Cutting an acyclic C₁₃H₁₅ radical into fragments: lower bounds in the Hubbard model

The molecule is C₁₃H₁₅, with the SMILES [CH2]C(=C)C(C=C)=CC(=C)C(=C)C=C. Its 13 carbons, numbered in that order, have one π orbital each, and the 12 bonds are 1–2–3, 4–5–6, 7–8–9, 10–11, 12–13, 2–4, 4–7, 8–10 and 10–12. The Hamiltonian is H = −t Σ hᵢⱼ + U Σ nᵢ↑nᵢ↓, where hᵢⱼ = Σσ (c†ᵢσ cⱼσ + h.c.) hops along a bond. Here t = 1 and U = 8, so energies are in units of t.

We bound E₀, the lowest energy of this finite lattice model with 13 π electrons, using interacting pieces of at most six atoms.

Bounds are rounded outwards (lower ones down, upper ones up, after a tiny safety margin that can shift even round values). Gaps and percentages come from the printed numbers.

From above, the best determinant found gives −2.941 and a matrix-product state of bond dimension 200 gives E₀ ≤ −3.930, with a hopping energy of −7.44. For a lower bound, put xᵢ = nᵢ − 1 and qᵢ = xᵢ²/2. Since Σxᵢ = 0, the on-site terms equal 8Σqᵢ. If H is cut into pieces, E₀ is at least the sum of their lowest eigenvalues, each taken over all electron numbers N and spins S (Anderson's bound).

Start with the bonds. Each term is shared equally among those of the 12 pieces that contain it. Like pieces share a row.

piece | how many | N, S | energy ≥
−h₁₂ + 8q₁ + (8/3)q₂ | 4 | 2, 0 | −0.6667
−h₂₄ + (8/3)(q₂ + q₄) | 2 | 2, 0 | −1.0704
−h₄₅ + (8/3)q₄ + 4q₅ | 4 | 2, 0 | −0.9368
−h₅₆ + 4q₅ + 8q₆ | 2 | 2, 0 | −0.6056

So E₀ ≥ −4×0.6667 − 2×1.0704 − 4×0.9368 − 2×0.6056 = −9.7660. The pieces' ground states disagree: ⟨q₂⟩ is 0.050 in {1, 2} but 0.111 in {2, 4} (the symmetry-averaged trial state has 0.048). Moving a little of a term to the piece where it contributes the higher energy raises the sum.

The next table tunes the shares, then adds a free-electron piece that spans the whole graph (its minimum is −Σ|one-electron levels|), and then lets overlapping pieces trade terms Sᵢ·Sⱼ, xᵢxⱼ and longer hops that cancel in the sum. A piece that lies inside a larger one is dropped.

pieces | how many | atoms in each | equal | tuned | free piece | trades | gap/hopping energy | seconds
bonds | 12 | 2 | −9.766 | −9.384 | −9.021 | −9.021 | 68% | 1.6
stars (an atom and its neighbours) | 7 | 3–4 | −5.378 | −4.295 | −4.295 | −4.261 | 4.4% | 2.5
connected triples | 15 | 3 | −6.269 | −5.267 | −5.267 | −5.183 | 17% | 4.4
connected sets of four | 20 | 4 | −6.116 | −4.290 | −4.289 | −4.187 | 3.5% | 19
bonds with all their neighbours | 6 | 5–6 | −5.218 | −4.088 | −4.088 | −4.049 | 1.6% | 21

For the bonds with all their neighbours, the three steps remove 88%, 0% and 3% of the equal shares' gap.

Here is a whole certificate on the bonds with all their neighbours, with the shares from the column “tuned” rounded. A piece's slack is its mean in the trial state less its bound.

piece | copies | N, S | energy ≥ | slack
−(h₁₂ + h₂₃) − 0.75h₂₄ − 0.14h₄₅ − 0.21h₄₇ + 8(q₁ + q₃) + 8.03q₂ + 3.03q₄ − 0.02q₅ + 0.12q₇ | 1 | 6, 0 | −1.007 | 0.039
−0.25h₂₄ − 0.86h₄₅ − 0.34h₄₇ − h₅₆ − 0.03q₂ + 4.75q₄ + 8.02q₅ + 8q₆ + 0.65q₇ | 1 | 5, 1/2 | −0.871 | 0.044
0.03(q₄ + q₇) | 1 | 2, 0 or 2, 1 | −0.001 | 0.003
−0.45h₄₇ − 0.98h₇₈ − 0.96h₈₉ − 0.46h₈,₁₀ + 0.19q₄ + 7.19q₇ + 7.7q₈ + 7.67q₉ − 0.06q₁₀ | 1 | 5, 1/2 | −0.971 | 0.065
−0.02(h₇₈ + h₁₀,₁₂) − 0.04(h₈₉ + h₈,₁₀ + h₁₀,₁₁) + 0.01q₇ + 0.36(q₈ + q₁₁) + 0.33q₉ + 0.31q₁₀ | 1 | 6, 0 | −0.051 | 0.002
−0.5h₈,₁₀ − 0.96h₁₀,₁₁ − 0.98h₁₀,₁₂ − h₁₂,₁₃ − 0.06q₈ + 7.75q₁₀ + 7.64q₁₁ + 8(q₁₂ + q₁₃) | 1 | 5, 1/2 | −1.193 | 0.009

So E₀ ≥ −1.007 − 0.871 − 0.001 − 0.971 − 0.051 − 1.193 = −4.094. The slacks add up to 0.162, which is this certificate's gap up to rounding, and 40% of that lies in the piece on {4, 7, 8, 9, 10}. The best entry in the table of all the cuts gives −4.049 ≤ E₀ ≤ −3.930.